Bounds on the spin states of two spin-1 ions joined by two ligands at 95°

The cluster has eight orbitals and 12 electrons, with model parameters in eV:
- ions A and B: orbitals d₁ and d₂ at ε = −2.4; U = 4, J = 0.8
- ligands L and M: orbitals x and y at ε = −6; U = 4, J = 1.2
Each atom has Σ εᵢnᵢ + U Σ nᵢ↑nᵢ↓, plus Kanamori's (U − 5J/2)nᵢnⱼ − 2J Sᵢ·Sⱼ + J(c†ᵢ↑c†ᵢ↓cⱼ↓cⱼ↑ + h.c.) for each pair of its orbitals. The hopping −t Σσ (c†ᵢσ cⱼσ + h.c.) has t = 1.11 for A(d₁)–L(x) and A(d₁)–M(x); t = −1.11 for B(d₁)–L(x) and B(d₁)–M(x); t = 1.01 for A(d₁)–L(y), B(d₁)–L(y), A(d₁)–M(y) and B(d₁)–M(y).

E(S) is this finite model's lowest energy with total spin S, measured from −30.4 eV, the rounded minimum without hopping. Which spin is lowest, and how much of the Hilbert space does a proof need?

Bounds are rounded outwards (lower ones down, upper ones up, after a tiny safety margin that can shift even round values). Differences and percentages come from the printed numbers.

Write n(s) for an atom with n electrons and spin s. The atomic multiplets used below are
- A and B: 1(1/2) at −2.4; 2(1) at −3.2; 2(0) at −1.6; 3(1/2) at 0.8
- L and M: 2(1) at −11.6; 2(0) at −9.2 and −6.8; 3(1/2) at −12; 4(0) at −12

Sort the states of spin S into classes by the multiplet on each atom, merging classes that differ by a symmetry of the bond pattern. If a state's parts have lengths xₖ, then ⟨H⟩ ≥ Σ fₖxₖ² − 2Σ τₖₗxₖxₗ, where fₖ is class k's atomic energy and τₖₗ, for l < k, is the norm of the hopping between two classes. So this comparison matrix's lowest eigenvalue bounds E(S) from below. H also conserves the parity of the electron count in each of {A(d₁), L(x), L(y), M(x), M(y), B(d₁)}, A(d₂) and B(d₂), so each parity sector can have its own matrix, and E(S) is at least the least of their bounds. Numerically a lowest state lies in (even, odd, odd) for S = 0, 1 and 2. There the matrix has nine classes for S = 0, nine classes for S = 1 and four classes for S = 2.

class | A L M B | f | τ to earlier rows, S = 0 | τ to earlier rows, S = 1 | τ to earlier rows, S = 2 | x² at the bound, S = 2 | true weight
1 | 2(1) 4(0) 4(0) 2(1) | 0 | – | – | – | 0.709 | 0.713
2 | 2(1) 4(0) 4(0) 2(0) | 1.6 | no such state | – | no such state | – | –
3 | 2(0) 4(0) 4(0) 2(0) | 3.2 | – | no such state | no such state | – | –
4 | 3(1/2) 4(0) 3(1/2) 2(1) | 4 | 3.00 to 1 | 3.00 to 1, 2.12 to 2 | 3.00 to 1 | 0.266 | 0.264
5 | 3(1/2) 4(0) 4(0) 1(1/2) | 4.8 | 2.60 to 4 | 2.60 to 4 | no such state | – | –
6 | 3(1/2) 4(0) 3(1/2) 2(0) | 5.6 | 3.00 to 3, 1.50 to 5 | 2.12 to 2, 1.50 to 5 | no such state | – | –
7 | 3(1/2) 3(1/2) 3(1/2) 3(1/2) | 8 | 2.14 to 4, 2.14 to 6 | 2.18 to 4, 1.84 to 6 | 2.22 to 4 | 0.014 | 0.012
8 | 3(1/2) 4(0) 2(1) 3(1/2) | 8.4 | 1.06 to 4, 1.84 to 6 | 1.84 to 4, 1.50 to 6 | 2.12 to 4 | 0.011 | 0.011
9 | 3(1/2) 4(0) 2(0) 3(1/2) | 10.8 | 1.84 to 4, 1.06 to 6 | 1.84 to 4, 1.06 to 6 | no such state | – | –
10 | 3(1/2) 4(0) 2(0) 3(1/2) | 13.2 | 1.84 to 4, 1.06 to 6 | 1.84 to 4, 1.06 to 6 | no such state | – | –

With their entries unrounded, the matrices' lowest eigenvalues are at least −2.3033, −2.9495 and −1.8392. Next, keep all states below a cut in f. Alone they give an upper bound. Keeping their coupling to the rest, whose own block is replaced by floors from its comparison matrix, gives a lower bound. For S = 2 the cuts keep 1, 1, 17, 49 and 69 of 70 states. The last row is a verified diagonalization, and the others took 2.3 s in all.

method | E(0) | E(1) | E(2)
classes by charge alone | ≥ −4.1072 | ≥ −3.4459 | ≥ −2.0493
classes by multiplet | ≥ −3.1511 | ≥ −4.0458 | ≥ −2.0493
classes by multiplet and parity | ≥ −2.3033 | ≥ −2.9495 | ≥ −1.8392
cut at 1 eV | [−2.304, 0.001] | [−2.950, 0.001] | [−1.840, 0.001]
cut at 3 eV | [−2.304, 0.001] | [−2.950, 0.001] | [−1.840, 0.001]
cut at 6 eV | [−1.817, −1.609] | [−2.068, −1.608] | [−1.826, −1.606]
cut at 10 eV | [−1.8163, −1.7482] | [−1.8196, −1.7760] | [−1.8260, −1.8259]
cut at 16 eV | [−1.8163, −1.8162] | [−1.8196, −1.8195] | [−1.8260, −1.8259]
all states | [−1.81629, −1.81628] | [−1.81954, −1.81953] | [−1.82595, −1.82594]

For S = 2 the multiplet bound in the sector shown misses the last row's upper end by 0.01326 eV, or 0.73% of |E(2)|, which measures the gain from hopping. Making the true state's couplings between classes all negative changes nothing, so the slack comes from its parts not attaining the norms and floors. Finer classes needn't help: for S = 1, splitting the charge classes by multiplet lowers the bound. The ground state is a quintet, and the triplet is 6.40 to 6.42 meV higher. Given its upper bound, the rows down to the cut at 10 eV already exclude the other spins shown. Comparing the bounds by multiplet and parity with each other would wrongly favour S = 1. Successive intervals from S = 0 are in the ratio 1 : 1.97, where a Heisenberg coupling gives 1 : 2 and pure double exchange gives equal ones.

With every hopping scaled, the bound by multiplet and parity and a numerical eigenvector give these brackets.

factor | E(0) | E(1) | E(2) | width/|E(2)|
0.25 | [−0.1417, −0.1381] | [−0.149, −0.138] | [−0.13843, −0.13829] | 0.10%
0.5 | [−0.575, −0.525] | [−0.674, −0.526] | [−0.5289, −0.5272] | 0.32%
1.5 | [−5.485, −4.118] | [−6.760, −3.840] | [−3.539, −3.504] | 1.0%
2 | [−9.620, −7.879] | [−11.006, −6.661] | [−5.421, −5.361] | 1.1%